Lowest level of a decomino with repulsive walls

· A B C ·
· D E F G
H I J · ·

In the union of these 10 unit squares, a particle has the energy ∫|∇ψ|² + ∮αψ², so that ∂ψ/∂n + αψ = 0 on the boundary. Here α = 2 on every wall. Bound the lowest eigenvalue λ, in the continuum. Then bound the probabilities of some well-occupied squares.

Bounds, including those on probabilities, are rounded outwards (lower ones down, upper ones up). Gaps and the probabilities' ranges come from the printed bounds.

A constant ψ gives λ ≤ (2×16)/10 = 16/5. Along a straight run of squares, the energy per unit probability is at least the lowest level of an interval with the same length and end coefficients.

direction | runs | length | α at the ends | level ≥
along x | ABC, HIJ | 3 | 2, 2 | 0.631
along x | DEFG | 4 | 2, 2 | 0.399
along y | ADI, BEJ | 3 | 2, 2 | 0.631
along y | CF | 2 | 2, 2 | 1.159
along y | G, H | 1 | 2, 2 | 2.960

No square's two runs are cheaper than D's, so slicing gives λ ≥ 1.03.

From above, try a piecewise bilinear ψ with these corner values:

 ·  3  8  7  3  ·
 ·  8 18 17  6  0
 0  7 17 10  4  1
 1  4  6  3  ·  ·

Summed over A to J, ∫|∇ψ|² = (700 + 606 + 640 + 606 + 228 + 580 + 132 + 172 + 574 + 652)/6 = 815 and ∫ψ² = (3424 + 5928 + 2758 + 5928 + 8754 + 3364 + 336 + 406 + 2872 + 3238)/36 = 1028. The integral of ψ² is 1237/3 where α = 2. So λ ≤ 4919/3084 ≤ 1.596.

Hersch's method gives each shared edge its own number p, and adds p∫ψ² over that edge to the energy on one side and −p∫ψ² on the other, which changes nothing in total. Each square then separates into intervals with these Robin coefficients at their ends (α at walls), and λ is at least the lowest square's level. The table gives each interval's two coefficients and its ground state, with rounded constants and coordinates measured within the square, and adds up the exact levels, each rounded down.

square | x ends: ground state | y ends: ground state | level ≥
A | (2, −0.282): sin(0.849x + 0.40) | (−0.288, 2): sin(0.843(1−y) + 0.40) | 0.720 + 0.710 = 1.430
B | (0.282, 0.354): cos(0.776x − 0.35) | (−0.217, 2): sin(0.910(1−y) + 0.43) | 0.602 + 0.827 = 1.429
C | (−0.354, 2): sin(0.773(1−x) + 0.37) | (−0.213, 2): sin(0.913(1−y) + 0.43) | 0.596 + 0.834 = 1.430
D | (2, −0.188): sin(0.935x + 0.44) | (0.295, 0.288): cos(0.745y − 0.38) | 0.874 + 0.555 = 1.429
E | (0.188, 0.573): cos(0.828x − 0.22) | (0.61, 0.217): cos(0.862y − 0.62) | 0.686 + 0.743 = 1.429
F | (−0.573, 1.287): sinh(0.138(1−x) + 0.11) | (2, 0.213): sin(1.20y + 0.54) | −0.019 + 1.449 = 1.430
G | (−1.287, 2): sinh(1.24(1−x) + 0.72) | (2, 2): cos(1.72y − 0.86) | −1.530 + 2.960 = 1.430
H | (2, −1.287): sinh(1.24x + 0.72) | (2, 2): cos(1.72y − 0.86) | −1.530 + 2.960 = 1.430
I | (1.287, −0.111): sin(0.855x + 0.59) | (2, −0.295): sin(0.836y + 0.40) | 0.731 + 0.698 = 1.429
J | (0.111, 2): sin(1.15(1−x) + 0.52) | (2, −0.61): sin(0.340y + 0.17) | 1.314 + 0.115 = 1.429

Hence λ ≥ 1.429, set by B, D, E, I and J. Subdividing tightens this. Each row below uses the optimal p on its grid for the lower bound, and Rayleigh–Ritz with piecewise biquadratic functions for the upper one. Graded parts grow as 1:3:5:… from both ends.

parts per side | numbers p | functions | lower | upper | gap/upper | time
1 | 12 | 57 | 1.430 | 1.449 | 1.3% | 9 ms
2 equal | 64 | 193 | 1.4396 | 1.4466 | 0.48% | 20 ms
4 graded | 288 | 705 | 1.4439 | 1.4460 | 0.15% | 40 ms
8 graded | 1216 | 2689 | 1.44530 | 1.44584 | 0.037% | 0.1 s
16 graded | 4992 | 10497 | 1.44568 | 1.44582 | 0.0097% | 0.6 s

Add a potential ±v where the ground state has probability P. As a trial state it gives λ(±v) ≤ λ ± vP, so with λ ≤ 1.44582, Hersch's lower bounds on λ(+v) and λ(−v) confine P.

place | v | λ(+v) ≥ | λ(−v) ≥ | proved range of P | best trial state
E | 0.1 | 1.46944 | 1.42131 | 23.6% to 24.6% | 24.1%
D | 0.1 | 1.46112 | 1.42958 | 15.3% to 16.3% | 15.8%
B | 0.1 | 1.46082 | 1.42987 | 15.0% to 16.0% | 15.5%
F | 0.1 | 1.45488 | 1.43590 | 9.0% to 10.0% | 9.5%